The critical coupling of a well with an algebraic tail in two dimensions

(a) A particle in two dimensions has H = p² − λv, with ħ = 1, v = y³ and y = 1/(1 + r²). Enclose the coupling λ₁ above which it has a negative level with angular momentum ℓ = 1.
(b) As in (a), with ℓ = 2.
(c) As in (a), with ℓ = 3.

Bounds are rounded outwards (lower ones down, upper ones up), and β is rounded up. Gaps and percentages come from the rounded numbers as printed.

(a) Writing ψ = re^(iθ)f(r) makes f a radial function in 4 dimensions, with ∇²f = f″ + 3f′/r and weight r³. Below, f, g, h and both sides of the rule for −∇² carry an unwritten factor y, which gives the zero-energy decay. Let G invert f ↦ −∇²f; here −∇² takes yⁿ to (4n + 4)[(n + 2)yⁿ⁺² − nyⁿ⁺¹]. Then 1/λ₁ is the top eigenvalue of the positive Birman–Schwinger operator K = Gv. The trace of K is ∫rv dr/2 = 1/8, so λ₁ ≥ 8.

For f > 0 and g = Kf, −∇²g = vf, so Barta's inequality and the Rayleigh quotient of g give inf f/g ≤ λ₁ ≤ ∫vfg/∫vg². Integrals use ∫yⁿ⁺¹/∫yⁿ = n/(n + 2) with that factor squared and the weight, in units of ∫y².

With f = 1, vf = y³ and g = (1/24)h, where h = 1 + y.
  (1 + y)(f/g − 12) = 12 − 12y = 12(1 − y) ≥ 0
  ∫vfh = 1/2 + 3/10 = 4/5
  ∫vh² = 1/2 + 3/5 + 1/5 = 13/10
So λ₁ ≥ 12 and λ₁ ≤ 24·(4/5)/(13/10) = 192/13 < 14.76924.

With f = 1 + y, vf = y³ + y⁴ and g = (1/48)h, where h = 3 + 3y + y².
  (3 + 3y + y²)(f/g − 96/7) = 48/7 + 48y/7 − 96y²/7 = (1 − y)(48/7 + 96y/7) ≥ 0
  ∫vfh = 3/2 + 9/5 + 4/5 + 1/7 = 297/70
  ∫vh² = 9/2 + 27/5 + 3 + 6/7 + 3/28 = 1941/140
So λ₁ ≥ 96/7 > 13.71428 and λ₁ ≤ 48·(297/70)/(1941/140) = 9504/647 < 14.68934.

With f = 3 + 3y + y², vf = 3y³ + 3y⁴ + y⁵ and g = (1/80)h, where h = 16 + 16y + 6y² + y³.
  (2 + y)(8 + 4y + y²)(f/g − 560/39) = 400/39 + 400y/39 − 80y²/13 − 560y³/39 = (1 − y)(400/39 + 800y/39 + 560y²/39) ≥ 0
  ∫vfh = 24 + 144/5 + 82/5 + 37/7 + 27/28 + 1/12 = 1133/15
  ∫vh² = 128 + 768/5 + 448/5 + 32 + 51/7 + 1 + 1/15 = 43213/105
So λ₁ ≥ 560/39 > 14.35897 and λ₁ ≤ 80·(1133/15)/(43213/105) < 14.68262.

By the trace, K's other eigenvalues are at most 1/8 − 43213/634480 ≤ 0.057 = β. This f has ∫vf² = 9/2 + 27/5 + 3 + 6/7 + 3/28 = 1941/140, and Temple's inequality for K gives λ₁ ≥ (∫vfg − β∫vf²)/(∫vg² − β∫vfg) = (1133/1200 − 0.057·(1941/140))/(43213/672000 − 0.057·(1133/1200)) > 14.67475.

So 14.67475 ≤ λ₁ ≤ 14.68262, a gap of 0.054% of λ₁ itself. Numerically (uncertified) λ₁ ≈ 14.681971. On the same scale the lower bounds 8.00000, 12.00000, 13.71428, 14.35897 and 14.67475 miss it by 46%, 18%, 6.6%, 2.2% and 0.049%, and the upper bounds 14.76924, 14.68934 and 14.68262 by 0.59%, 0.050% and 0.0044%.

(b) Writing ψ = r²e^(2iθ)f(r) makes f a radial function in 6 dimensions, with ∇²f = f″ + 5f′/r and weight r⁵. Below, f, g, h and both sides of the rule for −∇² carry an unwritten factor y², which gives the zero-energy decay. Let G invert f ↦ −∇²f; here −∇² takes yⁿ to (4n + 8)[(n + 3)yⁿ⁺² − nyⁿ⁺¹]. The trace of K is ∫rv dr/4 = 1/16, so λ₁ ≥ 16.

Integrals use ∫yⁿ⁺¹/∫yⁿ = (n + 1)/(n + 4) with that factor squared and the weight, in units of ∫y².

With f = 1, vf = y³ and g = (1/96)h, where h = 1 + 2y.
  (1 + 2y)(f/g − 32) = 64 − 64y = 64(1 − y) ≥ 0
  ∫vfh = 1/2 + 4/7 = 15/14
  ∫vh² = 1/2 + 8/7 + 5/7 = 33/14
So λ₁ ≥ 32 and λ₁ ≤ 96·(15/14)/(33/14) = 480/11 < 43.637.

With f = 1 + 2y, vf = y³ + 2y⁴ and g = (1/160)h, where h = 3 + 6y + 4y².
  (3 + 6y + 4y²)(f/g − 295/8) = 395/8 + 395y/4 − 295y²/2 = (1 − y)(195/4 + 295y/2) + 5/8 ≥ 0
  ∫vfh = 3/2 + 24/7 + 20/7 + 20/21 = 367/42
  ∫vh² = 9/2 + 72/7 + 75/7 + 40/7 + 4/3 = 1367/42
So λ₁ ≥ 295/8 = 36.875 and λ₁ ≤ 160·(367/42)/(1367/42) = 58720/1367 < 42.956.

With f = 3 + 6y + 4y², vf = 3y³ + 6y⁴ + 4y⁵ and g = (1/480)h, where h = 31 + 62y + 48y² + 16y³.
  (31 + 62y + 48y² + 16y³)(f/g − 317/8) = 1693/8 + 1693y/4 + 18y² − 634y³ = (1 − y)(771/4 + 616y + 634y²) + 151/8 ≥ 0
  ∫vfh = 93/2 + 744/7 + 800/7 + 1460/21 + 24 + 128/33 = 56129/154
  ∫vh² = 961/2 + 7688/7 + 8525/7 + 2480/3 + 1072/3 + 1024/11 + 128/11 = 629147/154
So λ₁ ≥ 317/8 = 39.625 and λ₁ ≤ 480·(56129/154)/(629147/154) < 42.823.

So 39.625 ≤ λ₁ ≤ 42.823, a gap of 7.5% of λ₁ itself. Numerically (uncertified) λ₁ ≈ 42.7883. On the same scale the lower bounds 16.000, 32.000, 36.875 and 39.625 miss it by 63%, 25%, 14% and 7.4%, and the upper bounds 43.637, 42.956 and 42.823 by 2.0%, 0.39% and 0.081%.

(c) Writing ψ = r³e^(3iθ)f(r) makes f a radial function in 8 dimensions, with ∇²f = f″ + 7f′/r and weight r⁷. Below, f, g, h and both sides of the rule for −∇² carry an unwritten factor y³, which gives the zero-energy decay. Let G invert f ↦ −∇²f; here −∇² takes yⁿ to (4n + 12)[(n + 4)yⁿ⁺² − nyⁿ⁺¹]. The trace of K is ∫rv dr/6 = 1/24, so λ₁ ≥ 24.

Integrals use ∫yⁿ⁺¹/∫yⁿ = (n + 2)/(n + 6) with that factor squared and the weight, in units of ∫y².

With f = 1, vf = y³ and g = (1/240)h, where h = 1 + 3y.
  (1 + 3y)(f/g − 60) = 180 − 180y = 180(1 − y) ≥ 0
  ∫vfh = 1/2 + 5/6 = 4/3
  ∫vh² = 1/2 + 5/3 + 3/2 = 11/3
So λ₁ ≥ 60 and λ₁ ≤ 240·(4/3)/(11/3) = 960/11 < 87.28.

With f = 1 + 3y, vf = y³ + 3y⁴ and g = (1/120)h, where h = 1 + 3y + 3y².
  (1 + 3y + 3y²)(f/g − 480/7) = 360/7 + 1080y/7 − 1440y²/7 = (1 − y)(360/7 + 1440y/7) ≥ 0
  ∫vfh = 1/2 + 5/3 + 2 + 21/22 = 169/33
  ∫vh² = 1/2 + 5/3 + 5/2 + 21/11 + 7/11 = 238/33
So λ₁ ≥ 480/7 > 68.57 and λ₁ ≤ 120·(169/33)/(238/33) = 10140/119 < 85.22.

With f = 1 + 3y + 3y², vf = y³ + 3y⁴ + 3y⁵ and g = (1/1680)h, where h = 17 + 51y + 60y² + 30y³.
  (17 + 51y + 60y² + 30y³)(f/g − 223/3) = 1249/3 + 1249y + 580y² − 2230y³ = (1 − y)(401 + 1650y + 2230y²) + 46/3 ≥ 0
  ∫vfh = 17/2 + 85/3 + 44 + 77/2 + 210/11 + 630/143 = 61274/429
  ∫vh² = 289/2 + 1445/3 + 1547/2 + 8330/11 + 5180/11 + 25200/143 + 4500/143 = 1216447/429
So λ₁ ≥ 223/3 > 74.33 and λ₁ ≤ 1680·(61274/429)/(1216447/429) < 84.63.

So 74.33 ≤ λ₁ ≤ 84.63, a gap of 12% of λ₁ itself. Numerically (uncertified) λ₁ ≈ 84.366. On the same scale the lower bounds 24.00, 60.00, 68.57 and 74.33 miss it by 72%, 29%, 19% and 12%, and the upper bounds 87.28, 85.22 and 84.63 by 3.5%, 1.0% and 0.31%.